A parabolic quantum dot with Rashba coupling in a magnetic field

An electron in the continuum plane has H = ½π² + ½r² + 0.25(σ_xπ_y − σ_yπ_x), with π = p + 0.75(−y, x) for a field B = 1.5, Pauli matrices σ and ħ = m = e = 1. Enclose E, the lowest level with J = L_z + σ_z/2 = 1/2.

Bounds, including intermediate ones, are rounded outwards (lower ones down, upper ones up). Relative gaps and percentages come from the printed numbers.

The Fock–Darwin frequencies are Ω = √(1 + 0.5625) = 1.25 and Ω ± B/2 = 2 and 0.5. With n₊ and n₋ circular quanta, L_z = n₊ − n₋ and the energy is 1.25 + 2n₊ + ½n₋. The coupling raises n₊ while turning ↑ to ↓, with the squared element (0.25·2)²(n₊ + 1)/1.25 = 0.2(n₊ + 1), and raises n₋ while turning ↓ to ↑, with 0.0125(n₋ + 1). The sector is a chain with energies aᵢ and bonds bᵢ from i to i + 1:
i | n₊, n₋, spin | aᵢ | bᵢ²
0 | 0, 0, ↑ | 1.25 | 0.2
1 | 1, 0, ↓ | 3.25 | 0.0125
2 | 1, 1, ↑ | 3.75 | 0.4
3 | 2, 1, ↓ | 5.75 | 0.025
4 | 2, 2, ↑ | 6.25 | 0.6
5 | 3, 2, ↓ | 8.25 | 0.0375

Read as a gauge field, the coupling costs 0.0625, and the diamagnetic inequality gives H ≥ 1 − 0.0625 = 0.9375. Completing a square on each mode instead leaves 1.25 − 0.1 for ↑ and 1.25 − 0.025 for ↓, so H ≥ 1.15.

Cutting the chain gives upper bounds. For lower bounds, Cauchy–Schwarz trades each bond b of the tail for shifts −w and −b²/w of its two sites. If the tail then stays above ε, there are at most as many levels below ε as negative pivots dᵢ = aᵢ − ε − bᵢ²/dᵢ₊₁.

Keep 3 sites, with w alternating between 0.088 and 0.005 from b₂ on. Site 3 becomes 5.75 − 0.005 − 0.4/0.088 ≥ 1.1995454, and site 4 becomes 6.25 − 0.088 − 0.025/0.005 ≥ 1.1620000. Every two sites these rise by 0.23 and 0. At ε = 1.1543372:
  d₂ = 2.5956628 − 0.088 ≈ 2.507663
  d₁ = 2.0956628 − 0.0125/2.507663 ≈ 2.09067808
  d₀ = 0.0956628 − 0.2/2.09067808 ≈ 0.000000057
With no negative pivots, E ≥ 1.1543372. The plain cut at ε = 1.1543447 has
  d₂ = 2.5956553
  d₁ = 2.0956553 − 0.0125/2.595655 ≈ 2.09083956
  d₀ = 0.0956553 − 0.2/2.09083956 ≈ −0.000000055
With one negative pivot, E ≤ 1.1543447.

Keep 4 sites, with w alternating between 0.005 and 0.085 from b₃ on. Site 4 becomes 6.25 − 0.085 − 0.025/0.005 ≥ 1.1650000000, and site 5 becomes 8.25 − 0.005 − 0.6/0.085 ≥ 1.1861764705. Every two sites these rise by 0 and 0.15. At ε = 1.1543373297:
  d₃ = 4.5956626703 − 0.005 ≈ 4.5906627
  d₂ = 2.5956626703 − 0.4/4.5906627 ≈ 2.50852928
  d₁ = 2.0956626703 − 0.0125/2.50852928 ≈ 2.09067967086
  d₀ = 0.0956626703 − 0.2/2.09067967086 ≈ 0.000000000027
With no negative pivots, E ≥ 1.1543373297. The plain cut at ε = 1.1543373380 has
  d₃ = 4.595662662
  d₂ = 2.595662662 − 0.4/4.59566266 ≈ 2.508624072
  d₁ = 2.095662662 − 0.0125/2.508624072 ≈ 2.09067985085
  d₀ = 0.095662662 − 0.2/2.09067985085 ≈ −0.000000000037
With one negative pivot, E ≤ 1.1543373380.

In exact arithmetic, with gaps relative to the oscillator energy 1.25:
sites | first w | lower | upper | relative gap | seconds
1 | 0.096 | 1.153 | 1.251 | 0.078 | 0.03
2 | 0.005 | 1.15433 | 1.15456 | 1.8e-4 | 0.04
3 | 0.088 | 1.1543372 | 1.1543447 | 6.0e-6 | 0.04
4 | 0.005 | 1.1543373297 | 1.1543373380 | 6.6e-9 | 0.04

The eigenstate's weights on sites 0 to 3 are about 0.95616, 0.04375, 8.7e-5 and 1.6e-6 (uncertified). They give ⟨σ_z⟩ ≈ 0.912. Second-order perturbation theory from site 0 gives 1.25 − 0.2/2 ≈ 1.15000, which is below the best lower bound by 0.35% of 1.25.

The lowest level at six values of J:
J | without the coupling | lower | upper
3/2 | 3.25 | 3.06640 | 3.06641
1/2 | 1.25 | 1.15433 | 1.15434
−1/2 | 1.25 | 1.22212 | 1.22213
−3/2 | 1.75 | 1.69725 | 1.69726
−5/2 | 2.25 | 2.17458 | 2.17459
−7/2 | 2.75 | 2.65361 | 2.65362
Of these, J = 1/2 is the lowest. Any other J has n₊ ≥ 2 or n₋ ≥ 4, so its quanta carry at least 2. Completing squares with a share 0.2 of that energy absorbs the coupling, and leaves at least 1.25 + 0.8·2 + min(−0.1/0.2, −0.025/0.2) ≥ 2.350, so J = 1/2 is the ground state.